Proving Temple's hypothesis for ¹A₁′, ³E′ and ¹E′ in He₄H₂⁸⁺ (centred trigonal bipyramid, R = 1.25 bohr)

Two electrons move in the continuum around fixed nuclei: H(1) and H(2) are the poles of a trigonal bipyramid and He(2), He(3) and He(4) its equator, all at a distance R from He(1) at its centre, where R = 1.25. In atomic units Ĥ = h₁ + h₂ + 1/r₁₂, with h = −∇²/2 − 2/r_He(1) − 1/r_H(1) − 1/r_H(2) − 2/r_He(2) − 2/r_He(3) − 2/r_He(4). Energies omit the nuclear repulsion, 2·2/1.25 + 3·4/1.25 + 6·2/1.7678 + 3·4/2.1651 + 1/2.5 ≈ 25.531. The point group is D3h, with He(1) at (0, 0, 0), H(1) at (0, 0, 1.25) and He(2) at (1.25, 0, 0) and the others placed by symmetry. In each of the sectors ¹A₁′ (totally symmetric), ³E′ (transforming like x) and ¹E′, the levels are E₀ ≤ E₁ ≤ …, with each multiplet counted once. How much repulsion must a bound on E₁ keep for Temple's inequality to bound E₀?

Bounds are rounded outwards (lower ones and ρ down, upper ones up). Gaps and widths come from the printed numbers, and the gaps are rounded up.

For a normalized ψ of K symmetrized correlated Gaussians, λ = ⟨Ĥ⟩ is an upper bound and r = (Ĥ − λ)ψ is the residual. If λ < ρ ≤ E₁, then (Ĥ − E₀)(Ĥ − ρ) ≥ 0, which gives Temple's E₀ ≥ λ − ‖r‖²/(ρ − λ). Even with half its kinetic energy, h is certified to stay above −11.2. So with T the electrons' kinetic energy and any s > 0, Ĥ + c ≥ (T + s)/2 for c = 22.4 + s/2. Dividing the product by Ĥ + c discounts the residual's short wavelengths, and gives the weighted bound E₀ ≥ λ − μ(ρ + c)/(ρ − λ) for a certified μ ≥ 2⟨r|(T + s)⁻¹|r⟩. Both norms are rounded up far enough to cover the rounding of λ.

The states of h below −2.75 are counted by the eigenvalues above 1 of its Birman–Schwinger kernel. Expanding that in 1710 Sturmians, with a bound on the rest, shows that eigenvalue number 22 is at most 0.973, so there are only 21: 5×a₁′ + 4×e′ + 3×a₂″ + 2×e″ + a₂′. Gaussian orbitals |i⟩ approximate those, and a₁′ + e′ more, marked °, allow for correlation. Bounds on their residuals prove h ≥ Σ eᵢ|i⟩⟨i| − 2.75(1 − P), where P projects on all 24. These are the main ones used below, with their radius about the centre of charge, their mean inverse distance from each kind of centre (which shows where they sit) and their e:

orbital | √⟨r²⟩ | ⟨1/r_He(1)⟩ | ⟨1/r_H(1)⟩ | ⟨1/r_He(2)⟩ | e
1a₁′ | 0.795 | 2.06 | 0.78 | 0.84 | −8.402
1e′ | 1.28 | 0.91 | 0.61 | 1.05 | −6.542
2a₁′ | 1.39 | 1.27 | 0.60 | 1.00 | −5.643
2e′ | 1.5 | 0.81 | 0.58 | 0.75 | −4.486
3e′ | 2.2 | 0.66 | 0.47 | 0.56 | −3.463
4a₁′ | 2.2 | 0.56 | 0.50 | 0.59 | −3.278
1a₂′ | 2.1 | 0.55 | 0.46 | 0.59 | −3.028
5a₁′ | 2.4 | 0.70 | 0.45 | 0.51 | −2.972
5e′° | 1.8 | 0.88 | 0.55 | 0.86 | −2.474

Without repulsion a configuration has its bare energy, the sum of its e. A state with an electron outside P is only known to lie above −8.402 − 2.75 = −11.152, a ceiling on every bound from these orbitals. Bazley's projection restores part of the repulsion: by Cauchy–Schwarz, 1/r₁₂ is at least the operator that is (Q r₁₂ Q)⁻¹ on a set Q of configurations and 0 elsewhere, so that replacement lowers every level. A bound is set either by an eigenvalue of the matrix inside Q or by something left outside. Q starts from the lowest two configurations. Each later step adds the lowest one outside if that holds the bound down, and otherwise the one that gains most at that step. The first few give a certificate: with their bare energies D on a diagonal and a rounded matrix M ≥ Q r₁₂ Q, completing squares in D + M⁻¹ − x leaves as many negative ones as there are eigenvalues below x. That is done with the exact M⁻¹ and shown rounded, without terms under 0.0005, and rounding M and x can leave it a little below the table's row for the same configurations. The conclusions use each table's last row, and not these short certificates. Each table also shows how far below λ the two bounds on E₀ fall with that ρ, rounded up.

¹A₁′ has 6·7/2 (a₁′⊗a₁′) + 5·6/2 (e′⊗e′) + 3·4/2 (a₂″⊗a₂″) + 2·3/2 (e″⊗e″) + 1·2/2 (a₂′⊗a₂′) = 46 configurations. With K = 64 (61 s), λ = −15.60444, ‖r‖² = 0.620, s = 5, c = 24.9 and μ = 0.000212.

added to Q | its bare energy | ρ set by | ρ | ρ − λ | Temple gap | weighted gap
nothing |  | 1a₁′ 2a₁′ | −14.045 | 1.55944 | 0.398 | 0.00148
(1a₁′)² | −8.402 − 8.402 = −16.804 | 1a₁′ 2a₁′ | −14.045 | 1.55944 | 0.398 | 0.00148
1a₁′ 2a₁′ | −8.402 − 5.643 = −14.045 | Q's matrix | −13.264 | 2.34044 | 0.265 | 0.00106
1a₁′ 5a₁′ | −8.402 − 2.972 = −11.374 | Q's matrix | −13.244 | 2.36044 | 0.263 | 0.00105
(2a₁′)² | −5.643 − 5.643 = −11.286 | Q's matrix | −13.228 | 2.37644 | 0.261 | 0.00105
(1e′)² | −6.542 − 6.542 = −13.084 | Q's matrix | −13.223 | 2.38144 | 0.261 | 0.00104
1a₁′ 4a₁′ | −8.402 − 3.278 = −11.680 | Q's matrix | −13.219 | 2.38544 | 0.260 | 0.00104
all 46 |  | Q's matrix | −13.192 | 2.41244 | 0.258 | 0.00103

Dropping the repulsion already gives ρ > λ. For the first three, with x = −13.246:

rows of M | rows of M⁻¹, to four decimals | diagonal of D + M⁻¹ − x
1.019  −0.322  −0.057 | 1.0641  0.2519  0.0559 | −2.4939
−0.322  1.422  −0.279 | 0.2519  0.7797  0.0989 | −0.0193
−0.057  −0.279  2.344 | 0.0559  0.0989  0.4398 | 2.3118

The quadratic form is about −2.494(v₁ − 0.101v₂ − 0.022v₃)² + 2.313(v₃ + 0.045v₂)² + 0.0014v₂². Outside Q nothing is below (1e′)² at −13.084, so E₁ ≥ −13.246, against the table's −13.244.

³E′ has 6·5 (a₁′⊗e′) + 5·4/2 (e′⊗e′) + 5·1 (e′⊗a₂′) + 3·2 (a₂″⊗e″) + 2·1/2 (e″⊗e″) = 52 configurations. With K = 64 (60 s), λ = −14.22786, ‖r‖² = 0.792, s = 5, c = 24.9 and μ = 0.000348.

added to Q | its bare energy | ρ set by | ρ | ρ − λ | Temple gap | weighted gap
nothing |  | 1a₁′ 2e′ | −12.888 | 1.33986 | 0.592 | 0.00312
1a₁′ 1e′ | −8.402 − 6.542 = −14.944 | 1a₁′ 2e′ | −12.888 | 1.33986 | 0.592 | 0.00312
1a₁′ 2e′ | −8.402 − 4.486 = −12.888 | Q's matrix | −12.268 | 1.95986 | 0.405 | 0.00225
1a₁′ 5e′° | −8.402 − 2.474 = −10.876 | Q's matrix | −12.253 | 1.97486 | 0.402 | 0.00223
2a₁′ 2e′ | −5.643 − 4.486 = −10.129 | Q's matrix | −12.249 | 1.97886 | 0.401 | 0.00223
1e′ 1a₂′ | −6.542 − 3.028 = −9.570 | Q's matrix | −12.247 | 1.98086 | 0.400 | 0.00223
1e′ 3e′ | −6.542 − 3.463 = −10.005 | Q's matrix | −12.245 | 1.98286 | 0.400 | 0.00223
all 52 |  | Q's matrix | −12.227 | 2.00086 | 0.396 | 0.00221

Dropping the repulsion already gives ρ > λ. For the first three, with x = −12.254:

rows of M | rows of M⁻¹, to four decimals | diagonal of D + M⁻¹ − x
1.558  −0.045  0.008 | 0.6424  0.0180  0.0002 | −2.0476
−0.045  1.613  −0.308 | 0.0180  0.6410  0.1078 | 0.0070
0.008  −0.308  1.831 | 0.0002  0.1078  0.5643 | 1.9423

The quadratic form is about −2.048(v₁ − 0.009v₂)² + 1.942(v₃ + 0.055v₂)² + 0.0012v₂². Outside Q nothing is below 1e′ 2a₁′ at −12.185, so E₁ ≥ −12.254, against the table's −12.253.

¹E′ has 6·5 (a₁′⊗e′) + 5·6/2 (e′⊗e′) + 5·1 (e′⊗a₂′) + 3·2 (a₂″⊗e″) + 2·3/2 (e″⊗e″) = 59 configurations. With K = 64 (60 s), λ = −14.01232, ‖r‖² = 0.862, s = 5, c = 24.9 and μ = 0.000517.

added to Q | its bare energy | ρ set by | ρ | ρ − λ | Temple gap | weighted gap
nothing |  | (1e′)² | −13.084 | 0.92832 | 0.929 | 0.00659
1a₁′ 1e′ | −8.402 − 6.542 = −14.944 | (1e′)² | −13.084 | 0.92832 | 0.929 | 0.00659
(1e′)² | −6.542 − 6.542 = −13.084 | 1a₁′ 2e′ | −12.888 | 1.12432 | 0.767 | 0.00553
1a₁′ 2e′ | −8.402 − 4.486 = −12.888 | Q's matrix | −12.467 | 1.54532 | 0.558 | 0.00416
2a₁′ 2e′ | −5.643 − 4.486 = −10.129 | Q's matrix | −12.450 | 1.56232 | 0.552 | 0.00412
1e′ 3e′ | −6.542 − 3.463 = −10.005 | Q's matrix | −12.438 | 1.57432 | 0.548 | 0.00410
1e′ 2a₁′ | −6.542 − 5.643 = −12.185 | Q's matrix | −12.429 | 1.58332 | 0.545 | 0.00408
all 59 |  | Q's matrix | −12.415 | 1.59732 | 0.540 | 0.00405

Dropping the repulsion already gives ρ > λ. For the first three, with x = −12.468:

rows of M | rows of M⁻¹, to four decimals | diagonal of D + M⁻¹ − x
1.264  −0.269  0.128 | 0.8231  0.1264  −0.0496 | −1.6529
−0.269  1.664  −0.222 | 0.1264  0.6320  0.0796 | 0.0160
0.128  −0.222  1.559 | −0.0496  0.0796  0.6568 | 0.2368

The quadratic form is about −1.653(v₁ − 0.076v₂ + 0.030v₃)² + 0.238(v₃ + 0.318v₂)² + 0.0016v₂². Outside Q nothing is below 1e′ 2a₁′ at −12.185, so E₁ ≥ −12.468, against the table's −12.467.

Below, E₀ is enclosed by λ and the smallest gap. Separate Ritz calculations bound E₁ from above. The width of E₀'s enclosure is given relative to the ionization energy (the ion's ground energy, from a separate trial function, less this level's upper bound: −8.399 + 15.604 = 7.205 for ¹A₁′, −8.399 + 14.227 = 5.828 for ³E′, −8.399 + 14.012 = 5.613 for ¹E′).

sector | leading configurations of E₀ → E₁ (uncertified) | E₀ | width | E₁ | E₁ − E₀
¹A₁′ | (1a₁′)² (97%) → 1a₁′ 2a₁′ (88%) | [−15.60547, −15.60444] | 0.014% | [−13.192, −13.044] | [2.412, 2.562]
³E′ | 1a₁′ 1e′ (99%) → 1a₁′ 2e′ (99%) | [−14.23007, −14.22786] | 0.038% | [−12.227, −12.184] | [2.000, 2.047]
¹E′ | 1a₁′ 1e′ (97%) → (1e′)² (81%) | [−14.01637, −14.01232] | 0.072% | [−12.415, −12.366] | [1.597, 1.651]

The second Ritz value of ψ's Gaussians, −12.986 in ¹A₁′, −11.838 in ³E′ and −12.239 in ¹E′, is above E₁ and would be a false ρ. The lowest triplet is ³E′, as the same methods give ³A₂″ ≥ −13.417, ³A₁′ ≥ −13.357, ³A₂′ ≥ −12.534 and at least −11.839 in every other sector.